The quantum defect of the 1s nf series around a charge 2 with an inner particle of mass 2 and charge −1

In atomic units and in the continuum, with a fixed centre, H = p₁²/4 + p₂²/2 − 2/r₁ − 2/r₂ + 1/r₁₂. Write its levels with L = 3 and odd parity as −4 + εₙ, for n = 4, 5, …, and bound εₙ.

Final and intermediate bounds are rounded outwards (lower ones down, upper ones up), with their coefficients rounded in the safe direction. Gaps come from the printed bounds.

1. Projection. Let P put particle 1 in e^(−4r), at −4. States orthogonal to P lie above −1 − 2 = −3 even without repulsion. As ⟨r₁²⟩ = 3/16 ≤ 0.434², Pr₁₂P ≤ √(r² + 0.434²)P, with r = r₂. By Cauchy–Schwarz 1/r₁₂ ≥ P(Pr₁₂P)⁻¹P, so the εₙ lie above the f levels of V = −2/r + 1/√(r² + 0.434²).

2. Tangents. With y = r/0.434, the repulsion is 0.434f(y)/r², where f = y²/√(1 + y²). Its slope y(y² + 2)/(1 + y²)^(3/2) rises until y = √2 and then stays above 1, so f lies above its tangents of slope at most 1, whose coefficients are rounded down here. Each gives a Coulomb potential with a 1/r² term, which is solved by lowering ℓ and n by some δ. The rows include the best of six tangents tried.
At y = 8/15, the line 0.836y − 0.196 gives V ≥ −1.164/r − 0.0851/r², δ = 3.5 − √(3.5² − 0.1702) ≤ 0.0244 and ε₄ ≥ −1.164²/(2·3.9756²) ≥ −0.042862.
At y = 3/4, the line 0.984y − 0.288 gives V ≥ −1.016/r − 0.125/r², δ = 3.5 − √(3.5² − 0.25) ≤ 0.0359 and ε₄ ≥ −1.016²/(2·3.9641²) ≥ −0.032845.
At y² = (√5 − 1)/2, the line y − 0.301 gives V ≥ −1/r − 0.131/r², δ = 3.5 − √(3.5² − 0.262) ≤ 0.0377 and ε₄ ≥ −1²/(2·3.9623²) ≥ −0.031848.

3. Trial states. The cloud of e^(−4r) has the potential 1/r − (4 + 1/r)e^(−8r) < 1/r. So outer orbitals of charge 1 give εₙ ≤ −1/(2n²), by min–max. In particular ε₄ ≤ −1/32 = −0.03125.

Result: −0.031848 ≤ ε₄ ≤ −0.03125. Relative to the fully screened binding energy, 1/32, the gaps are 37.2% (slope 0.836), 5.1% (slope 0.984) and 1.9% (slope 1). Higher up, with the best of these lines each time:
−0.02031 ≤ −1²/(2·4.9623²) ≤ ε₅ ≤ −1/50 = −0.02
−0.01407 ≤ −1²/(2·5.9623²) ≤ ε₆ ≤ −1/72 ≤ −0.01388
−0.007887 ≤ −1²/(2·7.9623²) ≤ ε₈ ≤ −1/128 ≤ −0.007812
−0.0012548 ≤ −1²/(2·19.9623²) ≤ ε₂₀ ≤ −1/800 = −0.00125
Every member's quantum defect lies between 0 and 0.0377.

Second case. With a fixed centre, H = p₁²/4 + p₂²/2 − 3/r₁ − 3/r₂ + 1/r₁₂. Write its levels with L = 3 and odd parity as −9 + εₙ, for n = 4, 5, …, and bound εₙ.

1. Projection. Let P put particle 1 in e^(−6r), at −9. States orthogonal to P lie above −9/4 − 9/2 = −27/4 even without repulsion. As ⟨r₁²⟩ = 1/12 ≤ 0.289², Pr₁₂P ≤ √(r² + 0.289²)P, with r = r₂. By Cauchy–Schwarz 1/r₁₂ ≥ P(Pr₁₂P)⁻¹P, so the εₙ lie above the f levels of V = −3/r + 1/√(r² + 0.289²).

2. Tangents. With y = r/0.289, the repulsion is 0.289f(y)/r², where f = y²/√(1 + y²).
At y = 8/15, the line 0.836y − 0.196 gives V ≥ −2.164/r − 0.0567/r², δ = 3.5 − √(3.5² − 0.1134) ≤ 0.0163 and ε₄ ≥ −2.164²/(2·3.9837²) ≥ −0.14755.
At y = 3/4, the line 0.984y − 0.288 gives V ≥ −2.016/r − 0.0833/r², δ = 3.5 − √(3.5² − 0.1666) ≤ 0.0239 and ε₄ ≥ −2.016²/(2·3.9761²) ≥ −0.12854.
At y² = (√5 − 1)/2, the line y − 0.301 gives V ≥ −2/r − 0.0870/r², δ = 3.5 − √(3.5² − 0.174) ≤ 0.0250 and ε₄ ≥ −2²/(2·3.975²) ≥ −0.12658.

3. Trial states. The cloud of e^(−6r) has the potential 1/r − (6 + 1/r)e^(−12r) < 1/r. So outer orbitals of charge 2 give εₙ ≤ −2/n², by min–max. In particular ε₄ ≤ −1/8 = −0.125.

Result: −0.12658 ≤ ε₄ ≤ −0.125. Relative to the fully screened binding energy, 1/8, the gaps are 18.0% (slope 0.836), 2.8% (slope 0.984) and 1.3% (slope 1). Higher up, with the best of these lines each time:
−0.08081 ≤ −2²/(2·4.975²) ≤ ε₅ ≤ −2/25 = −0.08
−0.05603 ≤ −2²/(2·5.975²) ≤ ε₆ ≤ −1/18 ≤ −0.05555
−0.03145 ≤ −2²/(2·7.975²) ≤ ε₈ ≤ −1/32 = −0.03125
−0.005013 ≤ −2²/(2·19.975²) ≤ ε₂₀ ≤ −1/200 = −0.005
Every member's quantum defect lies between 0 and 0.0250.

Third case. With a fixed centre, H = p₁²/4 + p₂²/2 − 4/r₁ − 4/r₂ + 1/r₁₂. Write its levels with L = 3 and odd parity as −16 + εₙ, for n = 4, 5, …, and bound εₙ.

1. Projection. Let P put particle 1 in e^(−8r), at −16. States orthogonal to P lie above −4 − 8 = −12 even without repulsion. As ⟨r₁²⟩ = 3/64 ≤ 0.217², Pr₁₂P ≤ √(r² + 0.217²)P, with r = r₂. By Cauchy–Schwarz 1/r₁₂ ≥ P(Pr₁₂P)⁻¹P, so the εₙ lie above the f levels of V = −4/r + 1/√(r² + 0.217²).

2. Tangents. With y = r/0.217, the repulsion is 0.217f(y)/r², where f = y²/√(1 + y²).
At y = 8/15, the line 0.836y − 0.196 gives V ≥ −3.164/r − 0.0426/r², δ = 3.5 − √(3.5² − 0.0852) ≤ 0.0122 and ε₄ ≥ −3.164²/(2·3.9878²) ≥ −0.31476.
At y = 3/4, the line 0.984y − 0.288 gives V ≥ −3.016/r − 0.0625/r², δ = 3.5 − √(3.5² − 0.125) ≤ 0.0180 and ε₄ ≥ −3.016²/(2·3.982²) ≥ −0.28684.
At y² = (√5 − 1)/2, the line y − 0.301 gives V ≥ −3/r − 0.0654/r², δ = 3.5 − √(3.5² − 0.1308) ≤ 0.0188 and ε₄ ≥ −3²/(2·3.9812²) ≥ −0.28392.

3. Trial states. The cloud of e^(−8r) has the potential 1/r − (8 + 1/r)e^(−16r) < 1/r. So outer orbitals of charge 3 give εₙ ≤ −9/(2n²), by min–max. In particular ε₄ ≤ −9/32 = −0.28125.

Result: −0.28392 ≤ ε₄ ≤ −0.28125. Relative to the fully screened binding energy, 9/32, the gaps are 11.9% (slope 0.836), 2.0% (slope 0.984) and 0.95% (slope 1). Higher up, with the best of these lines each time:
−0.1814 ≤ −3²/(2·4.9812²) ≤ ε₅ ≤ −9/50 = −0.18
−0.12579 ≤ −3²/(2·5.9812²) ≤ ε₆ ≤ −1/8 = −0.125
−0.07065 ≤ −3²/(2·7.9812²) ≤ ε₈ ≤ −9/128 ≤ −0.07031
−0.011272 ≤ −3²/(2·19.9812²) ≤ ε₂₀ ≤ −9/800 = −0.01125
Every member's quantum defect lies between 0 and 0.0188.